Ground-state energy of soft matter in the plane with the flat-topped repulsion exp(−(r/1.3)⁵)

Identical classical particles lie in the plane at mean density 1, with the pair energy v(r) = exp(−(r/1.3)⁵). They may coincide. Bound e₀, the infimum of the energy per particle e over all periodic configurations, with any cell and any number of particles in it.

Bounds are rounded outwards (lower ones down, upper ones up). Unless stated otherwise, gaps come from the printed bounds.

Poisson summation gives, for any smooth and rapidly falling radial h,
e = [ĥ(0) − h(0)]/2 + ½ Σ n (v − h)(r) + ½ Σ m ĥ(k),
where n is the mean number of partners at distance r, m ≥ 0 is the Bragg intensity at |k| > 0 (1 for each reciprocal vector of a lattice), and transforms use exp(−2πik·x). The first term is Cohn and Kumar's bound if h ≤ v and ĥ ≥ 0. Numerically v̂(0) = 4.711, and v̂ dips to −0.35 at k = 0.64, so h = v isn't allowed. The triangular crystal has its first Bragg shell at 1.075, and putting that at the dip would take (1.075/0.64)² = 2.8 particles per site.

The best trial crystal from a wider scan, and four of its rivals, with each pair on a site costing v(0) = 1. Both v and e use the unrounded r, and e covers all shells, with the tail bounded.
crystal | per site | first three r (n) on other sites | v(r) | e, at most
triangular | 3 | 1.861 (18), 3.224 (18), 3.722 (18) | 0.00244, <10⁻¹², <10⁻¹² | 1.0220
square | 3 | 1.732 (12), 2.449 (12), 3.464 (12) | 0.0150, 4.8×10⁻¹¹, <10⁻¹² | 1.091
triangular | 2 | 1.52 (12), 2.632 (12), 3.039 (12) | 0.113, <10⁻¹², <10⁻¹² | 1.177
kagome | 3 | 1.612 (12), 2.792 (12), 3.224 (18) | 0.0534, <10⁻¹², <10⁻¹² | 1.321
square | 2 | 1.414 (8), 2 (8), 2.828 (8) | 0.218, 0.000181, <10⁻¹² | 1.373
Thick alternating slabs of two crystals do better: triangular with 3 per site (volume 0.89 per particle, e ≤ 1.10048) and triangular with 2 per site (volume 1.21 per particle, e ≤ 0.67839). The lever rule gives them 21/32 and 11/32 of the particles, so e₀ ≤ 0.9554.

A certificate of degree 3. With x = 0.4πr² and y = πk²/0.4, the transform takes x, x², x³ times e⁻ˣ to 1 − y, 2 − 4y + y², 6 − 18y + 9y² − y³ times 0.4^(−1) e⁻ʸ. So
h = (0.999 + 0.134x + 0.193x² − 0.0674x³) e⁻ˣ has
ĥ = 0.4^(−1) (1.1146 + 0.3072y − 0.4136y² + 0.0674y³) e⁻ʸ.
Interval arithmetic proves h ≤ v and ĥ ≥ 0. It's nearly tight at r = 0 (v = 1.000, h = 0.9990), r = 1.72 (v = 0.01735, h = 0.01704) and k = 0.68 (ĥ = 0.00024). With ĥ(0) = 2.7865 it gives e₀ ≥ 0.893.

Higher degrees, verified in the same way, with the best of five widths. Gaps are relative to the upper bound. The shells (uncertified) are the first with a weight over 0.001 in the relaxed optimum, the cheapest n, m ≥ 0 that obey Poisson's formula to that degree. No configuration need have them.
degree | x/πr² | r (n) | k (m) | lower bound | gap | seconds (for that width)
3 | 0.4 | 0 (1.52), 1.72 (15.8) | 0.682 (6.26) | 0.8975 | 6.1% | 0.06
7 | 0.4 | 0 (1.54), 1.715 (15.3), 3.062 (23.7) | 0.675 (6.03), 1.204 (9.32) | 0.9124 | 4.5% | 0.07
15 | 0.4 | 0 (1.54), 1.714 (15.3), 2.971 (15.4) | 0.674 (6), 1.168 (6.07) | 0.9141 | 4.3% | 0.1
27 | 0.6 | 0 (1.54), 1.714 (15.3), 2.969 (15.3) | 0.674 (6), 1.167 (6) | 0.9141 | 4.3% | 0.2
Degree 41 gave no better verified bound. So 0.9141 ≤ e₀ ≤ 0.9554.

The gap, from unrounded values, shell by shell in the best trial state (within a slab, m is multiplied by its density):
crystal, per site | shell | n or m | share of gap
triangular, 3 | r = 0 | 2 | under 0.1%
triangular, 3 | r = 1.756 | 18 | 12.8%
triangular, 3 | k = 0.658 | 6.74 | 4.9%
triangular, 3 | k = 1.139 | 6.74 | 0.3%
triangular, 2 | r = 0 | 1 | under 0.1%
triangular, 2 | r = 1.672 | 12 | 6.1%
triangular, 2 | k = 0.691 | 4.96 | 1.7%
triangular, 2 | k = 1.196 | 4.96 | 0.1%
The density difference between the slabs, which is intensity near k = 0, supplies 73.5%. Farther shells supply 0.6%.

The last h also proves e₀ ≥ 1.4141ρ − 0.5 at every density ρ. If no two particles are closer than r₀, h ≤ v is only needed beyond it, and degree 41 gives e ≥ 0.9161 for r₀ = 0.05, e ≥ 0.9223 for r₀ = 0.1 and e ≥ 0.9670 for r₀ = 0.2. So no configuration that keeps all particles 0.2 apart can reach e₀.